Enclosing the natural occupation numbers of triplet SiCO

SiCO is linear, in the order Si–C–O along z. It has Si–C = 1.82 Å and C–O = 1.16 Å. Ĥ is the Coulomb Hamiltonian of 8 electrons (20 more are frozen) in 9 orbitals: 2π⁴ 9σ² 3π² of Hartree–Fock (ROHF) in cc-pVDZ, and the 4 virtual combinations closest to the STO-3G space. Its rounded integrals define a finite-basis problem, not the continuum one. Energies are in mEh, with totals counted from E(ROHF) = −401.606 Eh. The spin-averaged Fock levels are 2π −636 (70% on O), 9σ −431 (86% on Si), 3π −145 (72% on Si), 4π 237 (53% on C), 10σ 369 (68% on Si) and 11σ 958 (56% on C). Percentages are uncertified weights of orbitals on atoms and, below, of vectors in excitations i → a of the ROHF determinant (only the largest are listed).

ψ is the lowest of 1902 ³A₂ states (in C₂v), and n₁ ≥ … ≥ n₉ are the eigenvalues of its spin-summed one-electron density matrix. Given sharp floors L under its energy and β under the next level, bound them from the energies E and occupations of trial states φ: configuration interaction truncated by excitation rank. Bounds are rounded outwards. Widths are taken from the printed bounds; other table entries, intermediate steps and diagnostics use unrounded values.

As an exception, sums of occupations come from their rounded bounds. The margin (±) from Weyl's inequality is rounded up.

The second ³A₂ level (91% 3π → 4π), rounded down, is β = 139. A verified Cholesky factorization of Ĥ − β plus a rank-one term proves that only ψ lies below it (this step needs the whole matrix, and is not timed below). A converged Temple bound gives L ≈ −75.0292. By Eckart, the angle between φ and ψ has sin²θ ≤ (E − L)/(β − L). Half of any orbital's occupation is a probability, sin²α, and no measurement separates two states by more than their angle, so α moves by at most θ. By min–max this holds for each n_k.

CISDT lies 1.3983 above L, so θ ≤ arcsin √(1.3983/214.029) ≈ 0.08092. Its n₆ = 0.0450 has α = 0.1505, so ψ's lies between 2 sin²(0.1505 − θ) and 2 sin²(0.1505 + θ), in [0.009, 0.106]. Its n₃ = 1.9604 has α = 1.4296, so ψ's lies between 2 sin²(1.4296 − θ) and 2 sin²(1.4296 + θ), in [1.902, 1.993]. Weyl's inequality with the trace distance gives only n₆ = 0.0450 ± 0.162, which does not even prove it positive. The last column divides by the uncertified true n₆ = 0.0472.
φ | dimension | ms to find φ | E − L | θ ≤ | true θ (uncertified) | n₃ of φ | of ψ | n₆ of φ | of ψ | width/n₆
ROHF | 1 | <0.1 | 75.0 | 0.634 | 0.27 | 2 | [1.298, 2] | 0 | [0, 0.702] | 15
CIS | 17 | 0.2 | 71.8 | 0.618 | 0.26 | 1.9974 | [1.259, 2] | 0.0026 | [0, 0.741] | 16
CISD | 145 | 1 | 5.40 | 0.160 | 0.058 | 1.9667 | [1.837, 2] | 0.0382 | [0, 0.173] | 3.7
CISDT | 625 | 24 | 1.40 | 0.0810 | 0.027 | 1.9604 | [1.902, 1.993] | 0.0450 | [0.009, 0.106] | 2.1
CISDTQ | 1332 | 210 | 0.0641 | 0.0174 | 0.0046 | 1.9590 | [1.948, 1.969] | 0.0470 | [0.037, 0.059] | 0.47
CISDTQ5 | 1782 | 470 | 0.00179 | 0.00289 | 0.00072 | 1.9588 | [1.9571, 1.9605] | 0.0472 | [0.0454, 0.0490] | 0.076

With CISDTQ5's θ ≤ 0.00289:
occupation | φ's natural orbital | in φ | α | in ψ
n₁ | 100% 9σ | 1.9729 | 1.4542 | [1.9715, 1.9743]
n₂, n₃ | 100% 2π | 1.9588 | 1.4268 | [1.9571, 1.9605]
n₄, n₅ | 100% 3π | 0.9990 | 0.7849 | [0.993, 1.005]
n₆, n₇ | 100% 4π | 0.0472 | 0.1542 | [0.0454, 0.0490]
n₈ | 97% 10σ | 0.0151 | 0.0871 | [0.0141, 0.0162]
n₉ | 97% 11σ | 0.0021 | 0.0323 | [0.00173, 0.00248]

The weak occupations, from n₆ on, add up to [0.106, 0.117], while 8 less the others gives [0.094, 0.129]. Between 0.02 and 1.98, a common rule for choosing active orbitals, lie n₁ to n₇, and provably no others. Lowering L by 0.1 would widen n₆ to [0.034, 0.062], by 1 to [0.014, 0.098] and by 10 to [0, 0.258].

Varying C–O, with new orbitals, CISDTQ5 gives:
C–O | E − L | β − L | θ ≤ | n₃ of φ | of ψ | n₆ of φ | of ψ
1.00 Å | 0.00163 | 285 | 0.00240 | 1.9697 (2π) | [1.9684, 1.9709] | 0.0339 (4π) | [0.0326, 0.0352]
1.16 Å | 0.00179 | 214 | 0.00289 | 1.9588 (2π) | [1.9571, 1.9605] | 0.0472 (4π) | [0.0454, 0.0490]
1.40 Å | 0.00304 | 130 | 0.00483 | 1.9366 (2π) | [1.9331, 1.9400] | 0.0623 (4π) | [0.0589, 0.0657]
1.60 Å | 0.0100 | 75 | 0.0116 | 1.9144 (2π) | [1.904, 1.924] | 0.0597 (4π) | [0.052, 0.068]
1.90 Å | 0.0175 | 26 | 0.0261 | 1.8166 (2π) | [1.785, 1.846] | 0.1687 (10σ) | [0.140, 0.199]

So n₆ rises at each step up to 1.40 Å.